Ground-space overlaps and the gap of a 5-state chain with a matrix-product ground state

On an infinite chain with the states |0⟩, |1⟩, |2⟩, |3⟩, |4⟩, Ω has amplitudes ⋯A(s₁)A(s₂)⋯, where
A(0) = [[2,0,0], [0,1,0], [0,0,2]]
A(1) = [[1,0,0], [0,−1,0], [0,0,1]]
A(2) = [[0,0,1], [−1,0,0], [0,1,0]]
A(3) = [[0,1,0], [0,0,−1], [1,0,0]]
A(4) = [[0,0,1], [1,0,0], [0,2,0]]
In H = Σhᵢ, each h projects 2 adjacent sites on the kernel of their density matrix in Ω. Bound the bulk gap Δ.

All bounds are rounded outwards (lower ones down, upper ones up). Percentages come from the printed bounds.

The entries of A(s₁)A(s₂) give the 2-site states that occur in Ω:
(1,1): 4|00⟩ + 2|01⟩ + 2|10⟩ + |11⟩ + |23⟩ − |32⟩ + |34⟩ + |43⟩
(1,2): 2|03⟩ + |13⟩ + |22⟩ + 2|24⟩ + |30⟩ − |31⟩ + |42⟩ + 2|44⟩
(1,3): 2|02⟩ + 2|04⟩ + |12⟩ + |14⟩ + 2|20⟩ + |21⟩ − |33⟩ + 2|40⟩ + |41⟩
(2,1): −|02⟩ + |04⟩ + |12⟩ − |14⟩ − 2|20⟩ − |21⟩ − |33⟩ + 2|40⟩ + |41⟩
(2,2): |00⟩ − |01⟩ − |10⟩ + |11⟩ − |23⟩ − |32⟩ − 2|34⟩ + |43⟩
(2,3): −|03⟩ + |13⟩ − |22⟩ − |24⟩ − 2|30⟩ − |31⟩ + |42⟩ + |44⟩
(3,1): 2|03⟩ + |13⟩ − |22⟩ + |24⟩ + 2|30⟩ + |31⟩ − 2|42⟩ + 2|44⟩
(3,2): 2|02⟩ + 4|04⟩ + |12⟩ + 2|14⟩ + |20⟩ − |21⟩ + |33⟩ + 2|40⟩ − 2|41⟩
(3,3): 4|00⟩ + 2|01⟩ + 2|10⟩ + |11⟩ − |23⟩ + |32⟩ + |34⟩ − 2|43⟩
They span 9 of 25 dimensions. Products of length 2 span all 3×3 matrices and 3 sites have exactly 9 zero-energy states. So on any longer stretch those differ only by their end indices, and Ω is the infinite chain's only one.

Lower bounds. Let εₘ be the least nonzero level of m consecutive terms with open ends. Terms more than 1 apart commute, so their products are ≥ 0, and ‖h‖ ≤ 1. Squaring the block and adding its translates, as Knabe did, then gives Δ ≥ (mεₘ − 1)/(m − 1), which no length below makes positive. A semidefinite program also looks for a γ for which H² − γH splits into positive m-term pieces and positive distant products, so Δ ≥ γ.
m | largest matrix | εₘ ≥ | unknowns in the program | γ | seconds
2 | 42 | 0.0872 | 51 | fails (≈ −0.54) | 0.08
3 | 209 | 0.0642 | 2301 | fails (≈ −0.0055) | 6

The transfer map E(X) = ΣA(s)XA(s)ᵀ is [[5,1,2], [2,2,1], [1,5,5]] on X₁₁,X₂₂,X₃₃ and [[1,−1,0], [1,1,−1], [1,3,5]] on X₁₂,X₂₃,X₃₁ (likewise transposed). From (x − 2)²(x − 8)(x³ − 7x² + 15x − 14)² = 0 its top eigenvalue is λ = 8, with left eigenvector L = diag(1, 1, 1) and right R = diag(13, 7, 16). The next in modulus is 4.24, so the correlation length is 1.58.

Inner products of n-site ground states are entries of Eⁿ, here block by block:
E²: [[29,17,21], [15,11,11], [20,36,32]]; [[0,−2,1], [1,−3,−6], [9,17,22]]
E³: [[200,168,180], [108,92,96], [204,252,236]]; [[−1,1,7], [−8,−22,−27], [48,74,93]]
They fix δ = ‖G_XY G_YZ − G_XYZ‖, where G projects on the zero-energy states of adjacent stretches X, Y, Z. Following Fannes, Nachtergaele and Werner, cover the chain by blocks XY of m terms, s = |X| = |Z| sites apart. Each is at least εₘ(1 − G), and those projectors add up to an operator with gap at least 1 − 2δ. Averaging over the s placements gives Δ ≥ (s/m)εₘ(1 − 2δ):
2+1+2 sites: δ ≤ 0.812, no bound
2+2+2 sites: δ ≤ 0.483, Δ ≥ (2/3)·0.0642·0.034 ≥ 0.00145
Nachtergaele's martingale method instead sorts an excitation by the leftmost site Z at which it leaves the ground space. If YZ has n sites and m terms, X is infinite and δ√n < 1, then Δ ≥ εₘ(1 − δ√n)²/m:
∞+2+1 sites: δ ≤ 0.445, δ√3 ≤ 0.771, Δ ≥ 0.0872·0.229²/2 ≥ 0.00228
∞+3+1 sites: δ ≤ 0.243, δ√4 ≤ 0.486, Δ ≥ 0.0642·0.514²/3 ≥ 0.00565

One site has density matrix [[123,51,0,0,0], [51,36,0,0,0], [0,0,36,0,17], [0,0,0,36,0], [0,0,17,0,57]]/288. A single mode Σₓe^(ikx)(Oₓ − ⟨O⟩)Ω is orthogonal to Ω, so Δ is at most its energy f/S, where f and S are the Fourier sums over all x of ⟨O₀†HOₓ⟩ and of the connected Cₓ = ⟨O₀†Oₓ⟩. Cₓ and S come from unrounded values. The 9 best distinct bounds from the |s⟩⟨t|, with k the best multiple of π/2 or π/3 for each O:
O | ⟨O⟩ | C₀, C₁, C₂ | f | k | S | Δ ≤
|0⟩⟨0| | 41/96 | 0.245, 203/9216, 7/4608 | 0.2876 − 0.1019 cos k | 0 | 0.2892 | 0.643
|0⟩⟨1| | 17/96 | 863/9216, 203/9216, 7/4608 | 0.09692 + 0.01193 cos k | 0 | 0.1382 | 0.788
|0⟩⟨2| | 0 | 1/8, 13/288, 0.0131 | 0.1025 + 0.01818 cos k | 0 | 25/96 | 0.464
|0⟩⟨3| | 0 | 1/8, 49/1152, 0.0114 | 0.1069 + 0.02838 cos k | 0 | 33/136 | 0.558
|0⟩⟨4| | 0 | 19/96, 73/1152, 125/4608 | 0.1814 + 0.02139 cos k | 0 | 0.4178 | 0.486
|2⟩⟨0| | 0 | 41/96, 13/288, 0.0131 | 0.456 − 0.129 cos k | 0 | 9/16 | 0.582
|2⟩⟨1| | 0 | 1/8, −1/576, 1/4608 | 0.13756 − 0.046606 cos k | 0 | 101/816 | 0.735
|4⟩⟨0| | 0 | 41/96, 73/1152, 125/4608 | 0.397 − 0.0404 cos k | 0 | 0.647 | 0.552
|4⟩⟨1| | 0 | 1/8, −25/2304, −5/9216 | 0.1189 − 0.03558 cos k | 0 | 43/408 | 0.791
Optimizing a plane wave of one tensor that replaces the A's on 1, 2, 3 sites (36, 180, 900 parameters, 9 s) gives Δ ≤ 0.0551, 0.0492, 0.0479 at k = 0.

So 0.00565 ≤ Δ ≤ 0.0479, a width of 88% of the upper bound. Overlapping blocks reach 3.0% of the upper bound, and the martingale method 12%.